Bound states of a network with four attractive vertices and one lead

The wires are AB, BC, BD, CG, DE, DF, FI, FJ, HJ, IJ of length 1; EG, EH, GH of length 2. A half-infinite lead starts at A. A continuous ψ has the energy ∫ψ′² + Σαψ(vertex)², with α = −1 at A, H and J; α = −1/2 at G; α = 0 at D and E; α = 1 at B; α = 2 at C and F; α = 3 at I. Count the levels λ = −κ² below the continuum, and bound them.

Bounds on λ and κ are rounded outwards (lower ones down, upper ones up), and for the supersolution κ coth κℓ is rounded down and κ/sinh κℓ up. Percentages and factors come from the printed bounds, and are rounded up.

For given vertex values, named after the vertices, the least energy is approached with ψ linear on the wires and nearly constant on the leads:

4B² + 4C² + 3D² + 2E² + 5F² + 3G²/2 + H² + 5I² + 2J² − 2AB − 2BC − 2BD − 2CG − 2DE − 2DF − EG − EH − 2FI − 2FJ − GH − 2HJ − 2IJ
= 4(C − B/4 − G/4)² + 5(I − F/5 − J/5)² + (24/5)(F − 5D/24 − J/4)² + (3/2)(J − D/6 − 2H/3)² + (15/4)(B − 4A/15 − 4D/15 − G/15)² − (4/15)(A + D + G/4)² + (11/4)(D − 4E/11 − 2H/33)² + (18/11)(E − 11G/36 − 37H/108)² + (79/72)(G − 145H/237)² − (265/948)H².

With two negative squares, there are exactly two negative levels.

Cutting every wire at its midpoint lowers all levels, and forcing ψ = 0 at a vertex's neighbours raises the lowest. Either way, each attractive vertex is left at the centre of a star, whose κ solves one equation.

vertex | cut star | pinned star
A | κ[1 + tanh(κ/2)] = 1, κ ≤ 0.739 | unbound: Σ1/ℓ = 1 ≥ 1
G | κ[tanh(κ/2) + 2 tanh(κ)] = 1/2, κ ≤ 0.461 | unbound: Σ1/ℓ = 2 ≥ 1/2
H | κ[tanh(κ/2) + 2 tanh(κ)] = 1, κ ≤ 0.67 | unbound: Σ1/ℓ = 2 ≥ 1
J | κ[3 tanh(κ/2)] = 1, κ ≤ 0.84 | unbound: Σ1/ℓ = 3 ≥ 1

So λ₁ ≥ −0.706. No pinned star binds, though the network does.

For given vertex values, the least energy plus κ²∫ψ² is a quadratic form. Its matrix Q has the diagonal α + κ×(leads) + Σκ coth κℓ and the off-diagonals −κ/sinh κℓ. At κ = 0.33, (κ coth κℓ, κ/sinh κℓ) is (1.036, 0.983) for ℓ = 1; (0.570, 0.466) for ℓ = 2. Rounded down and applied to (100, 36, 20, 30, 39, 18, 44, 74, 13, 49), Q gives

A: 0.366×100 − 0.983×36 = 1.212
B: 4.108×36 − 0.983×(100 + 20 + 30) = 0.438
C: 4.072×20 − 0.983×(36 + 44) = 2.8
D: 3.108×30 − 0.983×(36 + 39 + 18) = 1.821
E: 2.176×39 − 0.983×30 − 0.466×(44 + 74) = 0.386
F: 5.108×18 − 0.983×(30 + 13 + 49) = 1.508
G: 1.676×44 − 0.983×20 − 0.466×(39 + 74) = 1.426
H: 1.176×74 − 0.466×(39 + 44) − 0.983×49 = 0.179
I: 5.072×13 − 0.983×(18 + 49) = 0.075
J: 2.108×49 − 0.983×(18 + 74 + 13) = 0.077

Such a positive vector with no negative row (a supersolution) makes Q positive semidefinite, so λ₁ ≥ −0.1089. In general Q has one negative pivot for each level below −κ². Take the pivots from A to J.

At κ = 0.317 they are 0.350, 1.34, 3.34, 2.22, 1.73, 4.55, 1.16, 0.696, 4.85, 0.0049, and at 0.316 the negative one is J's −0.0075, so −0.10049 ≤ λ₁ ≤ −0.09985.
At κ = 0.202 they are 0.216, −0.536, 5.87, 4.30, 1.84, 4.78, 1.28, 0.661, 4.82, 0.0026, and at 0.201 the negative ones are B's −0.56 and J's −0.0051, so −0.04081 ≤ λ₂ ≤ −0.04040.

Against those upper bounds, κ² of the deepest cut stars overstates the binding energies by at most a factor of 7.1 and a factor of 14, and the supersolution, with κ set just above the numerical ground state's, overstates the first by at most 9.1%.